A quantum dot of 21 unit cubes in three layers

Layer 1:
· · · · ·
· · · · ·
A B C · ·
D E F · ·
G · · · ·

Layer 2:
H I J · ·
K L · · ·
M N O P ·
· Q R · ·
· · · · ·

Layer 3:
· · · · ·
· · · · ·
· · S T U
· · · · ·
· · · · ·

Layers are stacked along z, with x to the right and y up the page. Bound the lowest eigenvalue λ of the continuum −∇² in the union of A to U, with ψ = 0 on its surface. Is the seven-point finite-difference eigenvalue a bound here?

Bounds are rounded outwards (lower ones down, upper ones up). Gaps come from the printed bounds.

Enlarging the dot lowers λ, so the enclosing 5×5×3 box gives λ ≥ π²(1/25 + 1/25 + 1/9) ≥ 1.886. The ball of the same volume 21, with a radius just under 1.7115, lies lower too (Faber–Krahn), so λ ≥ π²/1.7115² ≥ 3.369. Along a wall-to-wall chord of length ℓ, the kinetic energy is at least π²/ℓ² per unit probability. Summed over the axis-parallel chords through a point, 1/ℓ² is 1/16 + 1/16 + 1/4 = 3/8 in N; 1/16 + 1/9 + 1/4 = 61/144 in M and O; 1/9 + 1/9 + 1/4 = 17/36 in A and C; 1/16 + 1/4 + 1/4 = 9/16 in Q; 1/9 + 1/4 + 1/4 = 11/18 in B, E and F; 1/4 + 1/4 + 1/4 = 3/4 in R; and no less in D, G, H, I, J, K, L, P, S, T and U. So λ ≥ 3π²/8 ≥ 3.701.

A plane section, which costs at least its own lowest level (certified separately), can replace two of the chords. Each cube then pays for its section and for the chord normal to it.

normal | sections and their lower bounds | a cheapest cube | λ ≥
x | BEILNQ, CFORS 4.69; ADGHKM 8.44; PT 12.33; J, U 19.73 | N: 4.69 + π²/16 | 5.30
y | ABCMNOPSTU 3.15; DEFQR 4.69; HIJ 10.96; KL 12.33; G 19.73 | N: 3.15 + π²/16 | 3.76
z | HIJKLMNOPQR 3.10; ABCDEFG 3.47; STU 10.96 | O: 3.10 + π²/9 | 4.19

The inscribed 2×2×2 box BCEFNOQR gives λ ≤ 3π²/4 ≤ 7.403. A better trial state mixes the normalized ground states of four boxes, each extended by zero: u₁ on BCEFNOQR (2×2×2, level 7.403), u₂ on ABCDEF (3×2×1, level 13.44), u₃ on ABCMNO (3×1×2, level 13.44) and u₄ on OPST (2×1×2, level 14.81). Where they overlap, (∫uᵢuⱼ, ∫∇uᵢ·∇uⱼ) is (0.486, 2.94) for u₁u₂ and u₁u₃; (0.0608, −0.150) for u₁u₄; (0.360, 2.18) for u₂u₃; (0.0593, 0.233) for u₃u₄. These are rounded to the safe side, and ψ = 10u₁ + u₂ + u₃ + u₄ has ∫ψ² ≥ 124.4946 and ∫|∇ψ|² ≤ 901.416, so λ ≤ 7.241.

Hersch's method gives each shared face its own number p, and adds p∫ψ² over that face to the energy on one side and −p∫ψ² on the other, which changes nothing in total. Each cube then separates into intervals with these Robin coefficients at their ends (∞ at walls), and λ is at least the lowest cube's level. The table gives each interval's two coefficients and its ground state, with rounded constants and coordinates measured within the cube, and adds up the exact levels, each rounded down.

cube | x ends: ground state | y | z | level ≥
A | (∞, −1.2): sinh(0.790x) | (1.1, ∞): sin(2.06(1−y)) | (∞, 0.1): sin(1.63z) | −0.63 + 4.24 + 2.66 = 6.27
B | (1.2, 0.3): cos(1.10x − 0.83) | (0.3, ∞): sin(1.74(1−y)) | (∞, −0.2): sin(1.43z) | 1.20 + 3.03 + 2.05 = 6.28
C | (−0.3, ∞): sin(1.35(1−x)) | (0, ∞): cos(πy/2) | (∞, −0.3): sin(1.35z) | 1.82 + 2.46 + 1.82 = 6.10
D | (∞, −1.8): sinh(1.68x) | (3.6, −1.1): sinh(0.903y + 0.26) | (∞, ∞): sin(πz) | −2.82 − 0.82 + 9.86 = 6.22
E | (1.8, 0.3): cos(1.22x − 0.98) | (∞, −0.3): sin(1.35y) | (∞, 0.2): sin(1.69z) | 1.48 + 1.82 + 2.85 = 6.15
F | (−0.3, ∞): sin(1.35(1−x)) | (∞, 0): sin(πy/2) | (∞, −0.3): sin(1.35z) | 1.82 + 2.46 + 1.82 = 6.10
G | (∞, ∞): sin(πx) | (∞, −3.6): sinh(3.59y) | (∞, ∞): sin(πz) | 9.86 − 12.93 + 9.86 = 6.79
H | (∞, 0.2): sin(1.69x) | (−2.5, ∞): sinh(2.46(1−y)) | (∞, ∞): sin(πz) | 2.85 − 6.08 + 9.86 = 6.63
I | (−0.2, 3.6): sin(1.09(1−x) + 0.30) | (−2.2, ∞): sinh(2.14(1−y)) | (∞, ∞): sin(πz) | 1.19 − 4.58 + 9.86 = 6.47
J | (−3.6, ∞): sinh(3.59(1−x)) | (∞, ∞): sin(πy) | (∞, ∞): sin(πz) | −12.93 + 9.86 + 9.86 = 6.79
K | (∞, −0.7): sin(0.921x) | (−2.1, 2.5): sinh(2.09(1−y) + 1.2) | (∞, ∞): sin(πz) | 0.84 − 4.39 + 9.86 = 6.31
L | (0.7, ∞): sin(1.92(1−x)) | (−2.7, 2.2): cosh(2.70(1−y) + 1.1) | (∞, ∞): sin(πz) | 3.68 − 7.31 + 9.86 = 6.23
M | (∞, −1.4): sinh(1.14x) | (∞, 2.1): sin(2.31y) | (−0.1, ∞): sin(1.50(1−z)) | −1.31 + 5.33 + 2.26 = 6.28
N | (1.4, 0.3): cos(1.14x − 0.89) | (0.5, 2.7): sin(1.42(1−y) + 0.49) | (0.2, ∞): sin(1.69(1−z)) | 1.30 + 2.02 + 2.85 = 6.17
O | (−0.3, 2.8): sin(0.938(1−x) + 0.32) | (0.6, ∞): sin(1.88(1−y)) | (0.3, 2.9): sin(1.35(1−z) + 0.44) | 0.87 + 3.53 + 1.82 = 6.22
P | (−2.8, ∞): sinh(2.78(1−x)) | (∞, ∞): sin(πy) | (∞, 1.3): sin(2.12z) | −7.72 + 9.86 + 4.49 = 6.63
Q | (∞, 0.2): sin(1.69x) | (∞, −0.5): sin(1.17y) | (−0.2, ∞): sin(1.43(1−z)) | 2.85 + 1.35 + 2.05 = 6.25
R | (−0.2, ∞): sin(1.43(1−x)) | (∞, −0.6): sin(1.05y) | (0.3, ∞): sin(1.74(1−z)) | 2.05 + 1.10 + 3.03 = 6.18
S | (∞, 1.7): sin(2.22x) | (∞, ∞): sin(πy) | (−2.9, ∞): sinh(2.88(1−z)) | 4.94 + 9.86 − 8.31 = 6.49
T | (−1.7, 3.6): sinh(1.65(1−x) + 0.50) | (∞, ∞): sin(πy) | (−1.3, ∞): sinh(0.978(1−z)) | −2.74 + 9.86 − 0.96 = 6.16
U | (−3.6, ∞): sinh(3.59(1−x)) | (∞, ∞): sin(πy) | (∞, ∞): sin(πz) | −12.93 + 9.86 + 9.86 = 6.79

Hence λ ≥ 6.10, set by C and F, which beats the planes' 5.30. Subdividing tightens this. Each row below uses the optimal p on its grid for the lower bound, and Rayleigh–Ritz with piecewise triquadratic functions for the upper one. Graded parts grow as 1:3:5 from both ends.

parts per side | numbers p | functions | lower | upper | gap/upper | time
1 | 30 | 63 | 6.21 | 6.84 | 9.2% | 10 ms
2 equal | 372 | 871 | 6.41 | 6.73 | 4.8% | 60 ms
4 equal | 3504 | 8751 | 6.54 | 6.70 | 2.4% | 0.8 s
4 graded | 3504 | 8751 | 6.58 | 6.69 | 1.6% | 0.7 s
6 graded | 12420 | 31703 | 6.628 | 6.680 | 0.78% | 6.9 s

On a box, the seven-point Laplacian always underestimates λ. On this region it gives, in floating point:

spacing | inner points | eigenvalue | verdict
1/2 | 63 | 6.719 | too high
1/3 | 311 | 6.776 | too high
1/4 | 871 | 6.771 | too high
1/6 | 3431 | 6.748 | too high
1/8 | 8751 | 6.731 | too high

So it is not a lower bound here.